Raising a lower bound with many small moment matrices: one Ge–Ge σ bond and two Ge–H σ bonds of digermane with its Ge1–Ge2 bond stretched to 4.85 Å

Digermane (Ge₂H₆, SMILES [GeH3][GeH3], with its heavy atoms numbered from the left), with its Ge1–Ge2 bond stretched from 2.36 to 4.85 Å. Bond lengths in Å: Ge1–H3, Ge1–H4 1.50. We keep 6 electrons in 6 atom-centred combinations of RHF/def2-SVP orbitals, and freeze the other 64. They are 1 = sp(Ge1→H3), 2 = s(H3), 3 = sp(Ge1→H4), 4 = s(H4), 5 = sp(Ge1→Ge2), 6 = sp(Ge2→Ge1).

Let a_p and b_p remove an up and a down electron from orbital p, and E_pq = a_p†a_q + b_p†b_q. Then H = Σ h_pq E_pq + ½ Σ (pq|rs) (E_pq E_rs − δ_qr E_ps) is defined by these rounded integrals, with h_pq = h_qp and (pq|rs) = (qp|rs) = (rs|pq). Any others are set to zero. That can drop small repulsion integrals, apart from their mean field, which we add to h. With that and the rounding, this H is only a model of the active space. Energies are in millihartree.
h11 = −1740, h22 = −1752, h33 = −1740, h44 = −1752, h55 = −1628, h66 = −976, h12 = −314, h13 = −155, h14 = −23, h15 = −70, h23 = −23, h24 = −8, h25 = 18, h26 = −4, h34 = −314, h35 = −70, h45 = 18, h46 = −4, h56 = −20
(11|11) = 450, (11|22) = 385, (11|33) = 368, (11|44) = 277, (11|55) = 331, (11|66) = 125, (22|22) = 780, (22|33) = 277, (22|44) = 214, (22|55) = 249, (22|66) = 108, (33|33) = 450, (33|44) = 385, (33|55) = 331, (33|66) = 125, (44|44) = 780, (44|55) = 249, (44|66) = 108, (55|55) = 382, (55|66) = 156, (66|66) = 382
(12|12) = 14, (13|13) = 43, (15|15) = 34, (25|25) = 5, (34|34) = 14, (35|35) = 34, (45|45) = 5
(11|12) = 23, (11|13) = 28, (11|15) = 23, (11|25) = −5, (11|35) = −6, (11|56) = −5, (22|12) = 21, (22|13) = 27, (22|15) = 13, (22|23) = −19, (22|25) = −26, (22|26) = −5, (22|34) = −6, (22|35) = −15, (33|13) = 28, (33|15) = −6, (33|34) = 23, (33|35) = 23, (33|45) = −5, (33|56) = −5, (44|12) = −6, (44|13) = 27, (44|14) = −19, (44|15) = −15, (44|34) = 21, (44|35) = 13, (44|45) = −26, (44|46) = −5, (55|15) = 20, (55|25) = 7, (55|35) = 20, (55|45) = 7
(12|13) = 5, (12|35) = −6, (13|25) = −5, (13|34) = 5, (13|45) = −5, (15|34) = −6

E₀ is the lowest energy of this finite-basis H for 6 electrons with total spin 0. ⟨H⟩ is linear in the moments γ_pq = ⟨E_pq⟩ and Γ(pq|rs) = ⟨E_pq E_rs⟩ − δ_qr γ_ps, the spin-free one- and two-electron reduced density matrices (RDMs). As H is real, we can take the state to be real, with γ_pq = γ_qp and Γ(pq|rs) = Γ(rs|pq) = Γ(qp|sr). Minimizing ⟨H⟩ over all values of the moments that meet a chosen set of necessary conditions is a semidefinite program, and gives a lower bound (the variational 2-RDM method, or bootstrap).

Our operators are the excitations E_pq, the triplet excitations M_pq = √6 b_p†a_q, the singlet pairs S_pq = b_q a_p + b_p a_q, the triplet pairs T_pq = √6 a_q a_p, the hole pairs S† and T†, and c_p = √2 a_p and c†. The square roots only clear fractions. Averaging a state over all directions of its spin leaves γ and Γ unchanged, so we always do so, for trial states too. Then γ and Γ determine the averages of our operators' products. Normal ordering gives
⟨M_pq†M_rs⟩ = 3δ_pr γ_qs − Γ(qp|rs) − 2Γ(qs|rp)
⟨S_pq†S_rs⟩ = Γ(pr|qs) + Γ(ps|qr)
⟨T_pq†T_rs⟩ = Γ(pr|qs) − Γ(ps|qr)

The N-representability conditions that we impose are:
- Sum rules, two for the number of electrons and one for the total spin: Σ γ_pp = 6, Σ_r Γ(pq|rr) = 5γ_pq and Σ_r Γ(pr|rq) = −γ_pq.
- Box bounds: 0 ≤ γ_pp ≤ 2, 0 ≤ Γ(pp|qq) ≤ 4, and any other γ is within ±1 and Γ within ±2.
- ⟨A†A⟩ ≥ 0 for each single operator A above.
- The square O†O has ⟨O†O⟩ ≥ 0 for every real combination O of the operators in a chosen basis, so that their moment matrix ⟨A†B⟩ is positive semidefinite. It has a block for each type of operator, and the constant 1 counts as type E. Complete blocks give the P (S, T), Q (S†, T†) and G (E, M) conditions.

This H is small enough to diagonalize, so we do that first. To make a trial state, we take the main kets of the exact lowest state, and optimize and round their amplitudes. This trial state, which we don't normalize, gives an upper bound. In its kets, pq creates the singlet pair a_p†b_q† + a_q†b_p†, and pp creates a_p†b_p†.
ψ = 50|12 34 56⟩ + 46|12 44 56⟩ + 46|22 34 56⟩ + 43|22 44 56⟩ + 37|11 34 56⟩ + 37|12 33 56⟩ + 34|11 44 56⟩ + 34|22 33 56⟩ + 27|11 33 56⟩ + 11|12 34 55⟩ + 11|12 34 66⟩ + 10|12 44 55⟩ + 10|22 34 55⟩ + 9|11 34 66⟩ + 9|12 33 66⟩ + 9|12 44 66⟩ + 9|22 34 66⟩ + 9|22 44 55⟩ + 8|11 34 55⟩ + 8|11 44 55⟩ + 8|11 44 66⟩ + 8|12 33 55⟩ + 8|22 33 55⟩ + 8|22 33 66⟩ + 8|22 44 66⟩ + 7|11 33 66⟩ − 7|12 46 55⟩ − 7|22 46 55⟩ − 7|26 34 55⟩ − 7|26 44 55⟩ − 6|11 26 34⟩ − 6|11 26 44⟩ + 6|11 33 55⟩ − 6|12 33 46⟩ − 6|22 33 46⟩ − 5|11 24 56⟩ − 5|11 26 33⟩ − 5|11 33 46⟩ + 5|12 36 44⟩ + 5|16 22 34⟩ + 5|16 22 44⟩ + 5|22 36 44⟩ − 5|24 33 56⟩ + 4|11 36 44⟩ − 4|11 46 55⟩ + 4|16 22 33⟩ − 4|16 44 55⟩ − 4|22 36 55⟩ − 4|26 33 55⟩ − 3|11 23 56⟩ − 3|12 36 55⟩ + 3|14 22 56⟩ − 3|14 33 56⟩ − 3|16 34 55⟩ + 3|23 44 56⟩
Its energy is U ≈ −6955.639, and its correlation energy, counted from the determinant of its most occupied natural orbitals, is 91. The orbitals hold 0.91, 1.09, 0.91, 1.09, 1.00 and 1.00 electrons. By the gap we mean U minus the lower bound, and by a gain or loss a rise or fall of the lower bound. We also solve with complete blocks beforehand, and use that bound and E₀ to judge our progress and decide when to stop.

We start with these operators in the basis:
Complete blocks: E, S†
The bound is then −6976.59.

Small matrices are cheaper than large ones, so instead of enlarging that basis we now choose small sets of operators of one type, and require each set's own moment matrix to be positive semidefinite. Sets may overlap. A step can start a new set, extend one, or merge two, and its cost is the number of new entries below the diagonal. At each step we look for moves that would rule out the current minimizer, and shortlist them by cheap estimates that use ψ. We try each candidate by solving again, and keep the one that gains most for its cost. Those that we show or work through are picked afterwards: the best of each sort of move, and a random sample of the others. Choices are made before rounding, and ties or very near ties are broken arbitrarily. Gains, losses and computed bounds follow from the rounded gaps, so a very small gain or loss shows as zero. Moments, matrix entries, weights and other diagnostics are each rounded from unrounded values, so they can disagree in the last digits, or show as zero when small. Numbers are computed in floating point unless they are called proved. Proved bounds are rounded outwards, and the windows between them come from the printed numbers, as do percentages. By the minimizer we mean the optimal moments, taken near their analytic centre if they aren't unique.

Steps 1 to 6, showing only what we keep:
step | gap | choice | cost | gain
1 | 20.95 | start {M11, M21} | 1 | 1.12
2 | 19.83 | start {M33, M43} | 1 | 1.08
3 | 18.75 | add M12 to {M11, M21} | 2 | 1.94
4 | 16.81 | add M34 to {M33, M43} | 2 | 2.00
5 | 14.81 | start {S12, S22, S55} | 3 | 0.55
6 | 14.26 | start {T26†, T46†, T56†} | 3 | 0.57

The dual solution is a certificate: it writes ⟨H⟩ as the bound plus nonnegative terms, such as weighted squares. A term's slack is its value in ψ, so the slacks add up to the gap and show where the bound, or ψ, falls short. In a tight certificate, an operator's square can therefore have a large weight only if the operator nearly annihilates ψ. A certificate's split into squares isn't unique, so squares that we quote in different places can come from different splits.

Step 7. The gap is 13.69. We try 22 candidates, and show 7.
Slack in each block or other part of the certificate, leaving out any that rounds to zero: E 9.3, M 1.1, S 0.3, S† 2.8, T† 0.2.
The off-diagonal moments that lower the minimizer's energy most, relative to ψ, are γ13 = 0.080 (0.065 in ψ; coefficient −310 in ⟨H⟩, counting every term with this moment), γ35 = 0.134 (0.109 in ψ; coefficient −140 in ⟨H⟩) and Γ(15|51) = −0.51 (−0.45 in ψ; coefficient 34 in ⟨H⟩).
candidate | a violated O | ⟨O†O⟩ | in ψ | cost | gain
add M34 to {M11, M12, M21} | M11 + 0.7 M21 − 0.6 M12 − 0.1 M34 | −0.012 | 0.033 | 3 | 0.39
add M56 to {M11, M12, M21} | M11 − 0.6 M12 + 0.6 M21 − 0.4 M56 | −0.031 | 0.037 | 3 | 0.06
add M12 to {M33, M34, M43} | M33 + 0.7 M43 − 0.6 M34 − 0.1 M12 | −0.012 | 0.033 | 3 | 0.40
add M21 to {M33, M34, M43} | M33 + 0.7 M43 − 0.6 M34 + 0.1 M21 | −0.013 | 0.027 | 3 | 0.38
add M56 to {M33, M34, M43} | M43 + 0.7 M33 − 0.4 M56 | −0.039 | 0.045 | 3 | 0.15
start {S34, S44, S55} | S44 − 0.9 S34 + 0.7 S55 | −0.19 | 0.061 | 3 | 1.06
start {T12, T15, T23} | T12 + 0.1 T15 + 0.1 T23 | −0.012 | 0.0069 | 3 | 0.27
We start {S34, S44, S55}.

Step 8. The gap is 12.63. We try 25 candidates, and show 7.
The minimizer has Γ(34|65) = 0.50 (0.40 in ψ; coefficient 0 in ⟨H⟩) and Γ(45|64) = −0.26 (−0.22 in ψ; coefficient 0 in ⟨H⟩). For A = M43, B = M44 and C = M65,
⟨A†A⟩ = 3γ33 − 2Γ(33|44) − Γ(34|43) = 0.904
⟨A†B⟩ = 3γ34 − 3Γ(34|44) = 1.273, ⟨B†B⟩ = 3γ44 − 3Γ(44|44) = 1.82
⟨A†C⟩ = −Γ(34|65) − 2Γ(35|64) = −0.107, ⟨B†C⟩ = −Γ(44|56) − 2Γ(45|64) = 0.04, ⟨C†C⟩ = 3γ55 − 2Γ(55|66) − Γ(56|65) = 0.24
So O = A − 0.7B + 0.5C has ⟨O†O⟩ = −0.061, against 0.078 in ψ.
candidate | a violated O | ⟨O†O⟩ | in ψ | cost | gain
merge {M11, M12, M21} and {M33, M34, M43} | M21 + M33 + 0.7 M43 + 0.6 M11 − 0.6 M34 | −0.071 | 0.063 | 9 | 0.52
add M33 to {M11, M12, M21} | M11 + 0.7 M21 − 0.57 M12 − 0.06 M33 | −0.0073 | 0.018 | 3 | 0.29
add M43 to {M11, M12, M21} | M11 + 0.7 M21 − 0.6 M12 + 0.1 M43 | −0.013 | 0.027 | 3 | 0.38
add M56 to {M33, M34, M43} | M43 + 0.7 M33 − 0.4 M56 | −0.034 | 0.045 | 3 | 0.09
start {M33, M43, M65} | M43 + 0.7 M33 + 0.4 M65 | −0.042 | 0.045 | 3 | 0.05
start {M43, M44, M65} | M43 − 0.7 M44 + 0.5 M65 | −0.061 | 0.078 | 3 | 0.05
start {T12, T15, T34} | T12 + 0.5 T34 + 0.1 T15 | −0.011 | 0.014 | 3 | 0.17
We add M43 to {M11, M12, M21}.

Step 9. The gap is 12.25. We try 24 candidates, and show 5.
Terms with most slack, taking at most one from each block: the square of E11 − E33 − 0.82 E44 + 0.78 E22 + … with weight 51 has 1.5; the square of M11 + 0.65 M21 − 0.6 M12 + 0.06 M43 with weight 52 has 0.7; the square of S12† + 0.97 S34† + 0.74 S11† + 0.7 S13† + … with weight 21 has 0.6.
The minimizer has Γ(34|43) = 0.589 (0.567 in ψ; coefficient 14 in ⟨H⟩) and Γ(14|23) = 0.021 (0.002 in ψ; coefficient 0 in ⟨H⟩). For A = T34, B = T12 and C = T35,
⟨A†A⟩ = Γ(33|44) − Γ(34|43) = 0.020
⟨A†B⟩ = Γ(13|24) − Γ(14|23) = −0.016, ⟨B†B⟩ = Γ(11|22) − Γ(12|21) = 0.021
⟨A†C⟩ = Γ(33|45) − Γ(34|53) = −0.183, ⟨B†C⟩ = Γ(13|25) − Γ(15|23) = 0.00, ⟨C†C⟩ = Γ(33|55) − Γ(35|53) = 1.41
So O = A + 0.5B + 0.1C has ⟨O†O⟩ = −0.013, against 0.014 in ψ.
candidate | a violated O | ⟨O†O⟩ | in ψ | cost | gain
add M52 to {M33, M34, M43} | M33 + 0.64 M43 − 0.6 M34 + 0.07 M52 | −0.0071 | 0.018 | 3 | 0.21
add M66 to {M33, M34, M43} | M33 + 0.7 M43 − 0.55 M34 + 0.06 M66 | −0.011 | 0.018 | 3 | 0.33
add M56 to {M11, M12, M21, M43} | M11 + 0.7 M21 − 0.6 M12 − 0.5 M56 | −0.069 | 0.062 | 4 | 0.11
start {T12, T34, T35} | T34 + 0.5 T12 + 0.1 T35 | −0.013 | 0.014 | 3 | 0.24
start {T24, T34, T35} | T34 − 0.1 T24 + 0.1 T35 | −0.012 | 0.010 | 3 | 0.33
We add M66 to {M33, M34, M43}.

Step 10. The gap is 11.92. We try 23 candidates, and show 5.
The minimizer has Γ(12|21) = 0.585 (0.567 in ψ; coefficient 14 in ⟨H⟩) and Γ(14|23) = 0.020 (0.002 in ψ; coefficient 0 in ⟨H⟩). For A = T12, B = T34 and C = T15,
⟨A†A⟩ = Γ(11|22) − Γ(12|21) = 0.022
⟨A†B⟩ = Γ(13|24) − Γ(14|23) = −0.016, ⟨B†B⟩ = Γ(33|44) − Γ(34|43) = 0.022
⟨A†C⟩ = Γ(11|25) − Γ(12|51) = −0.187, ⟨B†C⟩ = Γ(13|54) − Γ(14|53) = 0.00, ⟨C†C⟩ = Γ(11|55) − Γ(15|51) = 1.41
So O = A + 0.5B + 0.1C has ⟨O†O⟩ = −0.012, against 0.014 in ψ.
candidate | a violated O | ⟨O†O⟩ | in ψ | cost | gain
add M65 to {M11, M12, M21, M43} | M11 + 0.7 M21 − 0.5 M12 + 0.5 M65 | −0.050 | 0.051 | 4 | 0.14
add M66 to {M11, M12, M21, M43} | M11 + 0.7 M21 − 0.55 M12 + 0.06 M66 | −0.0078 | 0.018 | 4 | 0.35
add S56 to {S34, S44, S55} | S44 − 0.9 S34 + 0.7 S55 − 0.2 S56 | −0.034 | 0.023 | 3 | 0.14
start {T12, T15, T34} | T12 + 0.5 T34 + 0.1 T15 | −0.012 | 0.014 | 3 | 0.18
start {T24, T34, T45} | T34 − 0.1 T24 + 0.1 T45 | −0.013 | 0.0091 | 3 | 0.33
We start {T24, T34, T45}.

Step 11. The gap is 11.59. We try 23 candidates, and show 6.
The minimizer has Γ(12|21) = 0.589 (0.567 in ψ; coefficient 14 in ⟨H⟩) and Γ(12|24) = −0.11 (−0.08 in ψ; coefficient 0 in ⟨H⟩). For A = T12, B = T15 and C = T24,
⟨A†A⟩ = Γ(11|22) − Γ(12|21) = 0.019
⟨A†B⟩ = Γ(11|25) − Γ(12|51) = −0.186, ⟨B†B⟩ = Γ(11|55) − Γ(15|51) = 1.40
⟨A†C⟩ = Γ(12|24) − Γ(14|22) = −0.138, ⟨B†C⟩ = Γ(12|54) − Γ(14|52) = −0.02, ⟨C†C⟩ = Γ(22|44) − Γ(24|42) = 1.80
So O = A + 0.1B + 0.1C has ⟨O†O⟩ = −0.014, against 0.010 in ψ.
candidate | a violated O | ⟨O†O⟩ | in ψ | cost | gain
merge {M11, M12, M21, M43} and {M33, M34, M43, M66} | M21 + M33 + 0.7 M11 + 0.7 M43 − 0.6 M34 + 0.1 M66 | −0.041 | 0.057 | 9 | 0.48
add M55 to {M11, M12, M21, M43} | M11 + 0.7 M21 − 0.58 M12 + 0.1 M43 − 0.05 M55 | −0.0059 | 0.030 | 4 | 0.23
add M66 to {M11, M12, M21, M43} | M11 + 0.7 M21 − 0.57 M12 + 0.1 M43 + 0.06 M66 | −0.0083 | 0.030 | 4 | 0.30
add S33 to {S34, S44, S55} | S34 − 0.8 S44 − 0.4 S33 − 0.2 S55 | −0.0061 | 0.0079 | 3 | 0.11
start {M21, M22, M65} | M21 − 0.7 M22 + 0.5 M65 | −0.054 | 0.078 | 3 | 0.05
start {T12, T15, T24} | T12 + 0.1 T15 + 0.1 T24 | −0.014 | 0.010 | 3 | 0.48
We start {T12, T15, T24}.

Step 12. The gap is 11.11. We try 22 candidates, and show 6.
candidate | a violated O | ⟨O†O⟩ | in ψ | cost | gain
merge {M11, M12, M21, M43} and {M33, M34, M43, M66} | M33 + 0.9 M21 + 0.7 M43 + 0.6 M11 − 0.6 M34 + 0.1 M66 | −0.051 | 0.059 | 9 | 0.54
add M44 to {M11, M12, M21, M43} | M11 + 0.8 M43 − 0.65 M12 + 0.6 M21 − 0.5 M44 | −0.028 | 0.047 | 4 | 0.18
add M21 to {M33, M34, M43, M66} | M33 + 0.8 M43 − 0.5 M34 + 0.1 M21 | −0.0044 | 0.023 | 4 | 0.25
add M51 to {M33, M34, M43, M66} | M33 + 0.8 M43 − 0.5 M34 + 0.1 M51 | −0.0062 | 0.027 | 4 | 0.28
add S56 to {S34, S44, S55} | S44 − 0.9 S34 + 0.6 S55 − 0.2 S56 | −0.031 | 0.023 | 3 | 0.14
start {S56, S66} | S66 − 0.25 S56 | −0.0037 | 0.0042 | 1 | 0.01
We add M51 to {M33, M34, M43, M66}.

Step 13. The gap is 10.83. We try 21 candidates, and show 7.
The minimizer has Γ(56|66) = 0.2301 (0.201 in ψ; coefficient 0 in ⟨H⟩), Γ(55|56) = 0.236 (0.202 in ψ; coefficient 0 in ⟨H⟩), Γ(55|55) = 0.097, Γ(55|66) = 0.95, Γ(56|56) = 0.0470, Γ(56|65) = 0.89 and Γ(66|66) = 0.0559. For O = S66 + 0.3 S55 − 0.3 S56,
⟨O†O⟩ = 2Γ(66|66) + 0.18Γ(55|55) + 0.09[Γ(55|66) + Γ(56|65)] + 1.2Γ(56|56) − 1.2Γ(56|66) − 0.36Γ(55|56) = 0.1118 + 0.0175 + 0.1656 + 0.0564 − 0.2761 − 0.0850 = −0.0098, against 0.0080 in ψ.
candidate | a violated O | ⟨O†O⟩ | in ψ | cost | gain
merge {M11, M12, M21, M43} and {M33, M34, M43, M51, M66} | M21 + 0.7 M11 − 0.7 M34 + 0.6 M33 + 0.1 M51 + 0.1 M66 | −0.029 | 0.056 | 12 | 0.63
add M54 to {M11, M12, M21, M43} | M11 + 0.7 M21 − 0.55 M12 + 0.1 M43 + 0.1 M54 | −0.012 | 0.036 | 4 | 0.31
add M55 to {M11, M12, M21, M43} | M11 + 0.7 M21 − 0.53 M12 + 0.1 M43 − 0.05 M55 | −0.0051 | 0.024 | 4 | 0.16
add M66 to {M11, M12, M21, M43} | M11 + 0.7 M21 − 0.53 M12 + 0.1 M43 + 0.05 M66 | −0.0072 | 0.023 | 4 | 0.23
add M22 to {M33, M34, M43, M51, M66} | M33 + 0.8 M43 − 0.47 M34 + 0.05 M22 + 0.04 M51 + 0.03 M66 | −0.0038 | 0.017 | 5 | 0.16
add T14 to {T12, T15, T24} | T12 + 0.2 T24 − 0.13 T14 + 0.13 T15 | −0.0016 | 0.0071 | 3 | 0.07
start {S55, S56, S66} | S66 + 0.3 S55 − 0.3 S56 | −0.010 | 0.0080 | 3 | 0.04
We add M54 to {M11, M12, M21, M43}.

Step 14. The gap is 10.52. We try 21 candidates, and show 5.
The minimizer has Γ(56|66) = 0.2302 (0.201 in ψ; coefficient 0 in ⟨H⟩), Γ(55|56) = 0.237 (0.202 in ψ; coefficient 0 in ⟨H⟩), Γ(55|55) = 0.095, Γ(55|66) = 0.95, Γ(56|56) = 0.0474, Γ(56|65) = 0.89 and Γ(66|66) = 0.0563. For O = S66 + 0.3 S55 − 0.3 S56,
⟨O†O⟩ = 2Γ(66|66) + 0.18Γ(55|55) + 0.09[Γ(55|66) + Γ(56|65)] + 1.2Γ(56|56) − 1.2Γ(56|66) − 0.36Γ(55|56) = 0.1126 + 0.0171 + 0.1656 + 0.0569 − 0.2762 − 0.0853 = −0.0093, against 0.0080 in ψ.
candidate | a violated O | ⟨O†O⟩ | in ψ | cost | gain
merge {M33, M34, M43, M51, M66} and {M11, M12, M21, M43, M54} | M43 + 0.9 M11 + 0.7 M33 + 0.6 M21 − 0.5 M12 + 0.1 M54 | −0.052 | 0.023 | 16 | 0.66
add M21 to {M33, M34, M43, M51, M66} | M33 + 0.76 M43 − 0.5 M34 + 0.1 M21 + 0.04 M66 | −0.0063 | 0.022 | 5 | 0.27
add M33 to {M11, M12, M21, M43, M54} | M11 + M43 + 0.7 M21 + 0.7 M33 − 0.6 M12 | −0.043 | 0.031 | 5 | 0.29
add M56 to {M11, M12, M21, M43, M54} | M11 + 0.7 M21 − 0.6 M12 − 0.5 M56 | −0.044 | 0.062 | 5 | 0.09
start {S55, S56, S66} | S66 + 0.3 S55 − 0.3 S56 | −0.0093 | 0.0080 | 3 | 0.03
We add M33 to {M11, M12, M21, M43, M54}.

Step 15. The gap is 10.23. We try 21 candidates, and show 8.
candidate | a violated O | ⟨O†O⟩ | in ψ | cost | gain
add M55 to {M11, M12, M21, M33, M43, M54} | M11 + 0.73 M21 − 0.5 M12 + 0.05 M43 + 0.04 M54 − 0.04 M55 | −0.0043 | 0.018 | 6 | 0.16
add M56 to {M11, M12, M21, M33, M43, M54} | M11 + 0.7 M21 − 0.6 M12 − 0.5 M56 | −0.050 | 0.062 | 6 | 0.10
add S56 to {S12, S22, S55} | S22 − 0.9 S12 + 0.6 S55 − 0.15 S56 | −0.018 | 0.014 | 3 | 0.10
add S56 to {S34, S44, S55} | S44 − 0.9 S34 + 0.7 S55 − 0.2 S56 | −0.032 | 0.023 | 3 | 0.14
add T23 to {T24, T34, T45} | T34 − 0.2 T24 + 0.14 T23 + 0.12 T45 | −0.0020 | 0.0049 | 3 | 0.08
add T14 to {T12, T15, T24} | T12 + 0.2 T24 − 0.13 T14 + 0.13 T15 | −0.0015 | 0.0071 | 3 | 0.07
start {S55, S56, S66} | S66 + 0.3 S55 − 0.3 S56 | −0.012 | 0.0080 | 3 | 0.04
start {S56, S66} | S66 − 0.25 S56 | −0.0042 | 0.0042 | 1 | 0.02
We add S56 to {S34, S44, S55}.

Step 16. The gap is 10.09. We try 22 candidates, and show 7.
Slack by part: E 5.2, M 1.4, S 0.3, S† 2.4, T 0.7, T† 0.1.
Off the diagonal, the energy is lowered most by γ13 = 0.084 (0.065 in ψ; coefficient −310 in ⟨H⟩), γ35 = 0.129 (0.109 in ψ; coefficient −140 in ⟨H⟩) and γ15 = 0.124 (0.109 in ψ; coefficient −140 in ⟨H⟩).
candidate | a violated O | ⟨O†O⟩ | in ψ | cost | gain
merge {S12, S22, S55} and {S34, S44, S55, S56} | S22 − 0.9 S12 + 0.7 S55 + 0.5 S44 − 0.4 S34 − 0.2 S56 | −0.025 | 0.023 | 6 | 0.13
add M65 to {M33, M34, M43, M51, M66} | M33 + 0.8 M43 + 0.8 M65 − 0.5 M34 − 0.1 M66 | −0.076 | 0.057 | 5 | 0.06
add M56 to {M11, M12, M21, M33, M43, M54} | M11 + 0.7 M21 − 0.6 M12 − 0.4 M56 | −0.043 | 0.046 | 6 | 0.10
add S33 to {S12, S22, S55} | S22 − 0.9 S12 + 0.2 S55 + 0.06 S33 | −0.0021 | 0.011 | 3 | 0.05
add S56 to {S12, S22, S55} | S22 − 0.9 S12 + 0.6 S55 − 0.14 S56 | −0.017 | 0.014 | 3 | 0.10
add T14 to {T12, T15, T24} | T12 + 0.2 T24 − 0.13 T14 + 0.13 T15 | −0.0015 | 0.0071 | 3 | 0.07
start {S56, S66} | S66 − 0.25 S56 | −0.0031 | 0.0042 | 1 | 0.01
We add S56 to {S12, S22, S55}.

Steps 17 to 25, showing only what we keep:
step | gap | choice | cost | gain
17 | 9.99 | add M66 to {M11, M12, M21, M33, M43, M54} | 6 | 0.19
18 | 9.80 | add T25 to {T12, T15, T24} | 3 | 0.08
19 | 9.72 | add T23 to {T24, T34, T45} | 3 | 0.06
20 | 9.66 | add M22 to {M33, M34, M43, M51, M66} | 5 | 0.11
21 | 9.55 | add M22 to {M11, M12, M21, M33, M43, M54, M66} | 7 | 0.11
22 | 9.44 | add T14 to {T12, T15, T24, T25} | 4 | 0.08
23 | 9.36 | add M44 to {M22, M33, M34, M43, M51, M66} | 6 | 0.09
24 | 9.27 | add T36 to {T23, T24, T34, T45} | 4 | 0.07
25 | 9.20 | add S11 to {S34, S44, S55, S56} | 4 | 0.06

We stop here to keep the program small. We end with 7 sets and 88 entries, for which the bound is −6964.78 and the gap is 9.14:
set | loss if removed
M11, M12, M21, M22, M33, M43, M54, M66 | 2.37
M22, M33, M34, M43, M44, M51, M66 | 0.88
S12, S22, S55, S56 | 1.21
S11, S34, S44, S55, S56 | 1.34
T12, T14, T15, T24, T25 | 1.00
T23, T24, T34, T36, T45 | 0.99
T26†, T46†, T56† | 0.09
Merging all the sets of each type would take 115 entries and leave a gap of 8.89.

Completing every block, which gives all of P, Q and G, would leave a gap of 6.81. Adding the T1 and T2 conditions as well, ⟨O†O + OO†⟩ ≥ 0 for every cubic O, would leave 3.39.

The sum-of-squares certificate for the conditions that we chose, rounded to rational numbers and verified in exact arithmetic, proves E₀ ≥ −6964.78. These are some of its main squares:
weight | operator | slack
314 | E22 + 0.68 E11 + 0.58 E33 − 3.25 + … | 0.5
227 | E44 + 0.53 E33 + 0.35 E55 − 2.19 + … | 0.6
144 | E11 + 0.44 E21 + 0.38 E55 − 1.69 + … | 0.4
45 | S33† + 0.87 S34† + 0.31 S13† + 0.28 S35† + … | 0.6
45 | M33 + 0.88 M43 − 0.55 M34 − 0.14 M44 + … | 0.7
44 | M11 + 0.85 M21 − 0.62 M12 − 0.18 M22 + … | 0.7
The sum E11 + E22 counts the electrons in sp(Ge1→H3) and s(H3) together, and that number fluctuates much less than its parts: its variance is 0.019 in ψ, against 0.40 for E22 alone.
The sum E33 + E44 counts the electrons in sp(Ge1→H4) and s(H4) together, and that number fluctuates much less than its parts: its variance is 0.019 in ψ, against 0.40 for E44 alone.
The operator S33† + 1.1 S34† puts an electron into the bonding combination of sp(Ge1→H4) and s(H4), φ3 + 1.1φ4 (where φ_p is orbital p), which already holds 1.97 electrons. So its square averages to only 0.063 in ψ, against 1.0 for S33† alone.

With the trial state, we have proved −6964.78 ≤ E₀ ≤ −6955.63, a window of 9.15, or 10% of ψ's correlation energy. Our earlier diagonalization gave E₀ ≈ −6958.99, so the lower bound is off by 5.79 and the upper by 3.36.